Spin conditions in density-matrix bounds: H₂NF⁺ with N–H1 at 1.8 Å, (7e, 6o)

The model geometry is planar C2v, with these bond lengths in Å: N–F 1.26; each N–H 1.04. Angle: H1–N–H2 128°. From there N–H1 is set to 1.8 Å, the pieces moving rigidly. H is the Coulomb Hamiltonian of 7 electrons in the 6 natural orbitals of a ²A″ CASSCF/cc-pVDZ solution, with 5 inner orbitals (5 a′) kept full. This finite model is defined by its integrals in double precision, and its lower bounds say nothing about the continuum.

Orbitals (Cs labels; main atomic weights):
1 (a″): F 2pπ
2 (a′): σ(N–H2); N 2s 35%, N 2p 32%, H2 1s 30%
3 (a′): σ(N–H1); N 2p 51%, H1 1s 28%
4 (a″): N 2pπ
5 (a′): σ*(N–H1); H1 1s 67%, N 2p 18%
6 (a′): σ*(N–H2); H2 1s 61%, N 2p 19%

The determinant Φ with occupations |222100⟩ and unpaired spins up lies at −154.4855 hartree. E is H's lowest doublet eigenvalue, in millihartree (mEh) from there, and −E will be called the correlation energy. How much does each way of imposing the spin tighten the lower bound, and can the bounds order the doublet and the quartet of this H?

Energy bounds are rounded outwards (lower ones down, upper ones up). The gaps and percentages that follow come from the printed numbers.

⟨H⟩ is linear in the one- and two-electron density matrices (the moments), so its minimum under conditions that every state obeys is a lower bound, here certified in interval arithmetic. The minimizing moments are called the optimum. With annihilators a, occupations n = a†a and their total N, ⟨B†B⟩ ≥ 0 for any linear combination B of monomials aa (D), a†a† (Q) or a†a (G). For aaa (T1) or a†aa (T2), the three-electron terms cancel in ⟨B†B + BB†⟩ ≥ 0. T2′ is ⟨B†B + CC†⟩ ≥ 0, where C is of type a†aa and B adds single annihilators to it.

Full CI (102 ²A″ functions) gives a state Ψ with the leading weights |222100⟩ 0.919, |220120⟩ 0.046, |221110⟩ 0.021, |202102⟩ 0.0055, |212101⟩ 0.0026, |211111⟩ 0.0019 and occupations 1.999, 1.981, 1.881, 1.001, 0.118, 0.020. Ψ proves E ≤ −74.491 and is numerically exact, so a lower bound's gap to that is its own slack. The lowest quartet (⁴A″, led by |221110⟩ 0.984, |201112⟩ 0.0059) is at most 103.503 and the lowest sextet (⁶A″, led by |211111⟩ 0.999, |111211⟩ 0.00084) is at most 937.0.

With only ⟨X(N − 7)⟩ = 0, for X = 1 or a†a, every spin is admitted. ⟨X(S_z − 1/2)⟩ = 0 admits every S ≥ 1/2. ⟨S²⟩ = 3/4 can also be put on spin-averaged moments. One can also fix ⟨S²⟩ together with any S_z of the doublet. In the top component, S_z = 1/2, which is Ψ's and has 4 ↑ and 3 ↓ electrons, ⟨S₋S₊⟩ = 3/4 − 1/2×3/2 = 0, so ⟨XS₊⟩ = 0 as well.

Lower bounds on E, with gaps over the correlation energy:
imposed | moments | DQG | DQG+T1 | DQG+T1+T2′ | seconds | ⟨S²⟩ at DQG
no spin | 204 | −84.36 (13%) | −76.87 (3.2%) | −74.732 (0.32%) | 0.2/0.3/1.2 | 0.76
S², averaged | 204 | −84.35 (13%) | −76.423 (2.6%) | −74.732 (0.32%) | 0.1/0.3/1.1 | 0.75
S_z = 1/2 alone | 500 | −77.33 (3.8%) | −75.057 (0.76%) | −74.539 (0.064%) | 0.5/0.9/4.9 | 0.75
S², S_z = 1/2, S₊ | 500 | −77.20 (3.6%) | −75.052 (0.75%) | −74.529 (0.051%) | 0.5/0.9/4.7 | 0.75

The top component closes 73% of the averaged DQG gap.

Even in the top component, the DQG optimum violates T1, for example on orbitals 2 [σ(N–H2)], 4 [N 2pπ] and 6 [σ*(N–H2)]. Take B₁ = a₄↑a₂↓a₂↑ and B₂ = a₆↑a₄↓a₂↑ (braces are anticommutators).
rounded mean of | Ψ | DQG
{B₁†, B₁} = n₂↑n₂↓n₄↑ + (1−n₂↑)(1−n₂↓)(1−n₄↑) = 1 − n₂↑ − n₂↓ − n₄↑ + n₂↑n₂↓ + n₂↑n₄↑ + n₂↓n₄↑ | 0.9729 | 0.9762
{B₂†, B₂} = n₂↑n₄↓n₆↑ + (1−n₂↑)(1−n₄↓)(1−n₆↑) | 0.0022 | 0.0013
{B₁†, B₂} = [n₂↑ + (1−n₂↑)]a†₂↓a†₄↑a₆↑a₄↓ = a†₂↓a†₄↑a₆↑a₄↓ | 0.0418 | 0.0469
In the last column the cross term's size exceeds the Cauchy–Schwarz limit √(0.9762×0.0013) = 0.0356. For B = B₁ − 15B₂, ⟨B†B + BB†⟩ = 0.9762 + 225×0.0013 − 30×0.0469 = −0.1383, against 0.2139 in Ψ. Alone, this 2×2 block gives E ≥ −77.16, closing 1.5% of the gap.

There too, the DQG optimum violates T2, for example on orbitals 2 [σ(N–H2)], 3 [σ(N–H1)], 4 [N 2pπ], 5 [σ*(N–H1)] and 6 [σ*(N–H2)]. Take B₁ = a†₅↓a₄↑a₃↑, B₂ = a†₃↓a₅↑a₄↑ and B₃ = a†₂↓a₆↑a₄↑.
rounded mean of | Ψ | DQG
{B₁†, B₁} = n₃↑n₄↑(1−n₅↓) + (1−n₃↑)(1−n₄↑)n₅↓ = n₅↓ + n₃↑n₄↑ − n₃↑n₅↓ − n₄↑n₅↓ | 0.9264 | 0.9263
{B₂†, B₂} = (1−n₃↓)n₄↑n₅↑ + n₃↓(1−n₄↑)(1−n₅↑) | 0.0484 | 0.0465
{B₃†, B₃} = (1−n₂↓)n₄↑n₆↑ + n₂↓(1−n₄↑)(1−n₆↑) | 0.0208 | 0.0189
{B₁†, B₂} = [n₄↑ + (1−n₄↑)]a†₃↑a†₃↓a₅↓a₅↑ = a†₃↑a†₃↓a₅↓a₅↑ | −0.2078 | −0.2079
{B₁†, B₃} = [n₄↑ + (1−n₄↑)]a†₂↓a†₃↑a₆↑a₅↓ = a†₂↓a†₃↑a₆↑a₅↓ | −0.0017 | 0.0016
{B₂†, B₃} = −[n₄↑ + (1−n₄↑)]a†₂↓a†₅↑a₆↑a₃↓ = −a†₂↓a†₅↑a₆↑a₃↓ | 0.0055 | 0.0058
For B = B₁ + 4B₂ − B₃, the last column gives ⟨B†B + BB†⟩ = 0.9263 + 16×0.0465 + 0.0189 − 8×0.2079 − 2×0.0016 − 8×0.0058 = −0.0236, against 0.0186 in Ψ. Alone, this 3×3 block gives E ≥ −77.13, closing 2.6% of the gap.

With averaged moments, the DQG optimum violates T1, for example on orbitals 3 [σ(N–H1)], 4 [N 2pπ] and 5 [σ*(N–H1)]. Take B₁ = a₅↓a₅↑a₄↑ and B₂ = a₅↑a₄↓a₃↑.
rounded mean of | averaged Ψ | DQG
{B₁†, B₁} = n₄↑n₅↑n₅↓ + (1−n₄↑)(1−n₅↑)(1−n₅↓) = 1 − n₄↑ − n₅↑ − n₅↓ + n₄↑n₅↑ + n₄↑n₅↓ + n₅↑n₅↓ | 0.488 | 0.492
{B₂†, B₂} = n₃↑n₄↓n₅↑ + (1−n₃↑)(1−n₄↓)(1−n₅↑) | 0.015 | 0.002
{B₁†, B₂} = −[n₅↑ + (1−n₅↑)]a†₄↑a†₅↓a₄↓a₃↑ = −a†₄↑a†₅↓a₄↓a₃↑ | −0.070 | −0.071
In the last column the cross term's size exceeds the Cauchy–Schwarz limit √(0.492×0.002) = 0.031. For B = B₁ + 5B₂, ⟨B†B + BB†⟩ = 0.492 + 25×0.002 − 10×0.071 = −0.168, against 0.163 in the averaged Ψ.

The quartet is bounded with averaged moments and ⟨S²⟩ = 15/4. With the top component's bounds and the two trial energies, that encloses its height above the doublet.
conditions | quartet ≥ | at least | at most
DQG | 97.59 | 97.59 − (−74.491) = 172.081 | 103.503 − (−77.20) = 180.703
DQG+T1 | 102.996 | 102.996 − (−74.491) = 177.487 | 103.503 − (−75.052) = 178.555
DQG+T1+T2′ | 103.464 | 103.464 − (−74.491) = 177.955 | 103.503 − (−74.529) = 178.032
DQG proves that the doublet is the lower of the two in these orbitals, and the last rung pins the splitting to a width of 0.077, or 0.043% of the trial energies' difference.